Lower bounds from spin-reflection positivity for a ring of 16 sites in the attractive Hubbard model

The 16 sites have one orbital each, and the 16 bonds are 1–2–…–16 and 1–16. The Hamiltonian is H = −t Σ hᵢⱼ + U Σ nᵢ↑nᵢ↓, where hᵢⱼ = Σσ (c†ᵢσ cⱼσ + h.c.) hops along a bond. Here t = 1 and U = −3, so energies are in units of t.

E(N) is the lowest energy of this finite lattice model with N electrons. We certify E(4) and its even neighbours.

Bounds are rounded outwards (lower ones down, upper ones up), unless marked ≈. Differences and percentages come from the printed numbers.

Every multiplet of 4 electrons has a state with two of each spin. Its amplitudes form a 120×120 matrix W, indexed by the up and down occupations a and b. H acts as L(W) = TW + WT + D∘W, where T is the one-body operator for two spinless fermions, ∘ multiplies entries and D(a, b) = −3a·b. So D is minus a Gram matrix.

Replacing a Hermitian W by |W| can't raise that term and changes no other, so some lowest state has W₀ ⪰ 0 (Lieb). If W ≻ 0 and L(W) ⪰ eW, then E(4) tr(W₀W) = tr(W₀L(W)) ≥ e tr(W₀W). This matrix form of Barta's bound needs only 120×120 factorizations for 14,400 amplitudes. The one-electron levels are ±2, ±1.848 (twice), ±1.414 (twice), ±0.765 (twice) and 0 (twice). W = 1 has L(W) = 2T − 6, so the lowest two give e ≈ 2×(−3.848) − 6 = −13.696. The best determinant found gives −8.87041 and a converged Lanczos vector −9.96120. Errors below are measured from the latter, as shares of the correlation energy between the two, 1.09079.

The matrix exp(−βT) is a number-projected BCS state, and multiplying its entries by exp(−gD), a Gutzwiller factor, keeps it positive. With tr W² = 1 and δ = 10⁻⁷ added to the diagonal, the largest e and the Rayleigh quotient bracket E(4) (a dash is below −100):

β | g = 0 | g = 0.05 | g = 0.1 | g = 0.2 | g = 0.3
0.3 | [−11.4, −9.07] | [−11.6, −8.8] | [−11.8, −8.5] | [−12.2, −8.0] | [−12.5, −7.5]
0.5 | [−12.2, −9.65] | [−10.83, −9.55] | [−11.1, −9.37] | [−11.5, −8.8] | [−11.9, −8.3]
0.7 | [−29, −9.72] | [−13.5, −9.78] | [−10.57, −9.73] | [−11.1, −9.37] | [−11.5, −8.8]
1.5 | [–, −9.35] | [−33, −9.64] | [−16.3, −9.82] | [−10.65, −9.881] | [−10.57, −9.56]
3 | [–, −9.04] | [−40, −9.33] | [−23, −9.56] | [−14.4, −9.79] | [−12.7, −9.66]
10 | [–, −8.7] | [−48, −8.9] | [−28, −9.17] | [−18.7, −9.46] | [−15.8, −9.48]

The best lower bound here, at β = 0.7 and g = 0.1, errs by 56%, and the best upper bound, at β = 1.5 and g = 0.2, by 7.4%. Lanczos vectors grown from W = 1 needn't be positive, so δ is tuned for their lower bounds.

steps | least eigenvalue of W | δ | E(4) ≥ | error | E(4) ≤ | error
4 | −0.007 | 0.03 | −10.66 | 64% | −9.762 | 18%
8 | 0.004 | 0.003 | −10.26 | 27% | −9.938 | 2.1%
12 | 0.002 | 0.003 | −10.21 | 23% | −9.9556 | 0.51%
16 | 0.002 | 0.001 | −10.13 | 15% | −9.96071 | 0.045%

After 44 Lanczos steps, W's eigenvalues begin 0.477, 0.477, 0.289, 0.229 and 0.229. With δ = 10⁻⁷ it proves −9.96121 ≤ E(4) ≤ −9.96120, in 0.04 s. Other sectors go the same way.

N | size of W | free electrons | E(N) ≥ | E(N) ≤ | E(N) − E(N − 2)
2 | 16 | −4.000 | −5.0001 | −5.0000 | –
4 | 120 | −7.696 | −9.9613 | −9.9612 | [−4.9613, −4.9611]
6 | 560 | −11.392 | −14.8329 | −14.8328 | [−4.8717, −4.8715]

So at N = 4 the next pair costs 0.0894 to 0.0898 more than the last, against 0.000 for free electrons.